Delsarte–Yudin bounds for 16 particles on the sphere S⁶ with the dome-shaped repulsion max(0, 1 − (r/1.7)²)²

N = 16 classical particles lie on the unit sphere in ℝ⁷, and r is the chord between two. The energy E sums max(0, 1 − (r/1.7)²)² over all 120 pairs, and E₀ is its minimum. Particles may coincide.

Bounds are rounded outwards (lower ones down, upper ones up). Gaps and the slack on the trial come from the printed bounds.

Write max(0, 1 − (r/1.7)²)² as f(t), with t = x·y = 1 − r²/2. The zonal polynomials of S⁶ are P₁ = t, P₂ = (7t² − 1)/6, P₃ = (3t³ − t)/2, P₄ = (33t⁴ − 18t² + 1)/16, P₅ = (143t⁵ − 110t³ + 15t)/48, … By the addition theorem, each structure factor S_k = 1 + (1/8) Σ_pairs P_k(t) is a sum of squares. For h = Σ c_k P_k,
E = 128 c₀ − 8 h(1) + Σ_pairs (f − h) + 8 Σ_(k≥1) c_k S_k,
so E₀ ≥ 128 c₀ − 8 h(1) if h ≤ f and c₁, c₂, … ≥ 0. Numerically f = 0.161 + 0.438 P₁ + 0.380 P₂ + 0.0478 P₃ − 0.0503 P₄ + 0.0308 P₅ + 0.000487 P₆ + … The negative P₄ term rules out h = f.

Linear programs find h, and interval arithmetic proves h ≤ f. The dual optimum (uncertified) gives a particle w partners at each contact point t, and its first negative S_k shows the least degree worth trying next.
degree | t (w) with w ≥ 0.01 | f(t) | lower bound | next S_k ≤ −0.002 (k ≤ 14) | seconds
1 | −0.067 (15) | 0.068 | 8.22 | S₂ = −1.4 | 0.06
2 | −1 (1.3), 0.02 (13.7) | 0, 0.104 | 11.386 | S₃ = −0.42 | 0.09
3 | −1 (1.1), 0 (13.7), 1 (0.14) | 0, 0.095, 1 | 11.547 | – | 0.08

The best of 300 descents has, numerically, the same distances around every particle. Its pairs lie at t = −1 (×8), −1/7 (×56), 1/7 (×56), where f = 0, 0.04372, 0.1655. Its S_k start 0, 0, 0, 2.6, 0, 1.8. Its verified energy gives 11.547 ≤ E₀ ≤ 11.717. Random positions average 19.309, so the correlation energy (the amount that the upper bound saves) is 7.592. Relative to the correlation energy, the gap is 46% at degree 1, 4.4% at 2 and 2.2% at 3.

A short certificate is exactly
h = 0.1526 + 0.451 P₁ + 0.347 P₂ + 0.049 P₃,
with h ≤ f proved on 10 subintervals. It has h(1) = 0.9996 against f(1) = 1, so E₀ ≥ 11.536. Its slack on the trial is 0.181. From unrounded values, the S_k supply under 0.1% of that. The table shares out the rest, assigning the trial's pairs to the nearest local minimum of f − h.
t | P₁, P₂, P₃ | f | h | pairs | share of slack
−1 | −1, 1, −1 | 0 | −0.0004 | 8 | 1.8%
0.002 | 0.002, −0.167, −0.001 | 0.0957 | 0.0956 | 112 | 98.2%
1 | 1, 1, 1 | 1.0000 | 0.9996 | 0 | 0%

The same h gives E₀ ≥ 0.0763N² − 0.4998N for every N.
N | lower | upper
14 | 7.95760 | 7.96643
15 | 9.670 | 9.868
16 | 11.536 | 11.717
17 | 13.554 | 13.888
18 | 15.724 | 16.120